Bottom of the lowest band, from local energies, in a one-dimensional lattice without a centre of inversion

A particle in the infinite continuum has H = −∇² + V, where

V = 3 C₁ + 1.5 C₂ + 1.5 C₃ − 2 C₄
C₁ = sin x
C₂ = cos 2x
C₃ = sin 2x
C₄ = sin 3x

Here x is the position times the lattice's wave number b, and energies are in units of ħ²b²/2m. Bound the least energy E₀, which is measured from V's mean.

Bounds are rounded outwards (lower ones down, upper ones up). Percentages come from the printed numbers.

Term by term V ≥ −(3×1 + 1.5×1 + 1.5×1 + 2×1) = −8, and subdividing the cell proves V ≥ v = −6.67. To improve on E₀ ≥ −6.67, write H = (∇ + ∇S)†·(∇ + ∇S) + ε, with S real and periodic. Here ε = V + ∇²S − |∇S|² is the local energy of exp(−S). The first term is nonnegative and annihilates exp(−S), so min ε ≤ E₀ ≤ max ε (Barta).

Build S from C₁, C₂, C₃ and C₄. Each symmetrized wave C below has −∇²C = tC, so its coefficient in ∇Cᵢ·∇Cⱼ is that in CᵢCⱼ times (tᵢ + tⱼ − t)/2.

wave | t | size at most
C₁ | 1 | 1
C₂ | 4 | 1
C₃ | 4 | 1
C₄ | 9 | 1
C₅ = cos x | 1 | 1
C₆ = cos 3x | 9 | 1
C₇ = cos 4x | 16 | 1
C₈ = sin 4x | 16 | 1
C₉ = cos 5x | 25 | 1
C₁₀ = sin 5x | 25 | 1
C₁₁ = cos 6x | 36 | 1

C₁² = 1/2 − (1/2) C₂, so |∇C₁|² = 1/2 + (1/2) C₂
C₁C₂ = −(1/2) C₁ + (1/2) C₄, so ∇C₁·∇C₂ = −C₁ − C₄
C₁C₃ = (1/2) C₅ − (1/2) C₆, so ∇C₁·∇C₃ = C₅ + C₆
C₁C₄ = (1/2) C₂ − (1/2) C₇, so ∇C₁·∇C₄ = (3/2) C₂ + (3/2) C₇
C₂² = 1/2 + (1/2) C₇, so |∇C₂|² = 2 − 2 C₇
C₂C₃ = (1/2) C₈, so ∇C₂·∇C₃ = −2 C₈
C₂C₄ = (1/2) C₁ + (1/2) C₁₀, so ∇C₂·∇C₄ = 3 C₁ − 3 C₁₀
C₃² = 1/2 − (1/2) C₇, so |∇C₃|² = 2 + 2 C₇
C₃C₄ = (1/2) C₅ − (1/2) C₉, so ∇C₃·∇C₄ = 3 C₅ + 3 C₉
C₄² = 1/2 − (1/2) C₁₁, so |∇C₄|² = 9/2 + (9/2) C₁₁

For S = s₁C₁ + s₂C₂ + s₃C₃ + s₄C₄, ε has mean −0.5 s₁² − 2 s₂² − 2 s₃² − 4.5 s₄², and its terms include C₁ times 3 − s₁ + 2 s₁s₂ − 6 s₂s₄, C₂ times 1.5 − 4 s₂ − 0.5 s₁² − 3 s₁s₄, C₃ times 1.5 − 4 s₃ and C₄ times −2 − 9 s₄ + 2 s₁s₂.

The coefficients 3, 0.375, 0.375 and −2/9 would make ∇²S cancel V. Tuned for a term-by-term estimate, S = 0.33 C₁ + 0.29 C₂ + 0.37 C₃ − 0.11 C₄ gives
ε = −0.5509 + 3.0528 C₁ + 0.39445 C₂ + 0.02 C₃ − 0.8186 C₄ − 0.2442 C₆ + 0.0033 C₇ + 0.4292 C₈ + 0.2442 C₉ − 0.1914 C₁₀ − 0.05445 C₁₁.
The waves add up to at most 5.453 in size, so E₀ ≥ −6.01.

Tuned for the true minimum, S = 2.1 C₁ + 0.06 C₂ + 0.16 C₃ − 0.07 C₄ gives
ε = −2.28545 + 1.1772 C₁ − 0.504 C₂ + 0.86 C₃ − 1.118 C₄ − 0.6048 C₅ − 0.672 C₆ + 0.397 C₇ + 0.0384 C₈ + 0.0672 C₉ − 0.0252 C₁₀ − 0.02205 C₁₁.
At x = 3π/2, ε ≈ −3.63, and subdivision proves −3.66 ≤ ε ≤ 1.2 everywhere.

Since min ε is concave in S, it can be maximized numerically, and then proved by subdivision. The listed waves join S in order of their terms' sizes in the last ε above. The shortfall is measured from the upper end of −3.4612877 ≤ E₀ ≤ −3.4612876, which Ritz's method and a Schur complement give in 53 fully symmetric functions (the ground state is positive, so it has that symmetry).

waves in S | rounded coefficients of C₁, C₂, C₃, C₄ | E₀ ≥ | relative shortfall | time
C₁, C₂, C₃ and C₄ | 2.1, 0.07, 0.16, −0.07 | −3.64 | 5.2% | 23 ms
+ C₅, C₆ | 1.7, 0.42, 0.06, 0.02 | −3.473 | 0.34% | 36 ms
+ C₇, C₈, C₉ | 1.9, 0.34, 0.15, −0.002 | −3.4646 | 0.096% | 45 ms
+ C₁₀, C₁₁ | 2.3, 0.07, 0.12, −0.11 | −3.46172 | 0.012% | 66 ms
+ 11 more from the previous row's ε | 2.5, −0.03, 0.08, −0.16 | −3.461311 | 0.00068% | 0.2 s

Second-order perturbation theory gives −3²×(1/2)/1 − 1.5²×(1/2)/4 − 1.5²×(1/2)/4 − 2²×(1/2)/9 ≈ −5.285, which is provably too low, by about 53% of |E₀|.

Scale V by λ, and compare the first row's bound and relative shortfall with those of the Schur complement on the 7 functions of least t, which lowers λV among the rest to a floor proved afresh for each λ. Barta's bounds use the unrounded coefficients.

λ | E₀ at most | floor of λV | rounded coefficients in S | Barta | Schur
0.25 | −0.36632 | −1.67 | 0.70, 0.064, 0.067, −0.030 | −0.445 (21%) | −0.36650 (0.049%)
1 | −3.4612876 | −6.67 | 2.1, 0.07, 0.16, −0.07 | −3.64 (5.2%) | −3.499 (1.1%)
4 | −19.74 | −26.7 | 4.9, −0.03, 0.36, −0.20 | −20.01 (1.4%) | −22.2 (12%)
16 | −92.34 | −107 | 10, −0.3, 0.8, −0.5 | −92.69 (0.38%) | −116.4 (26%)

Barta's bound is the higher only at λ = 4 and 16.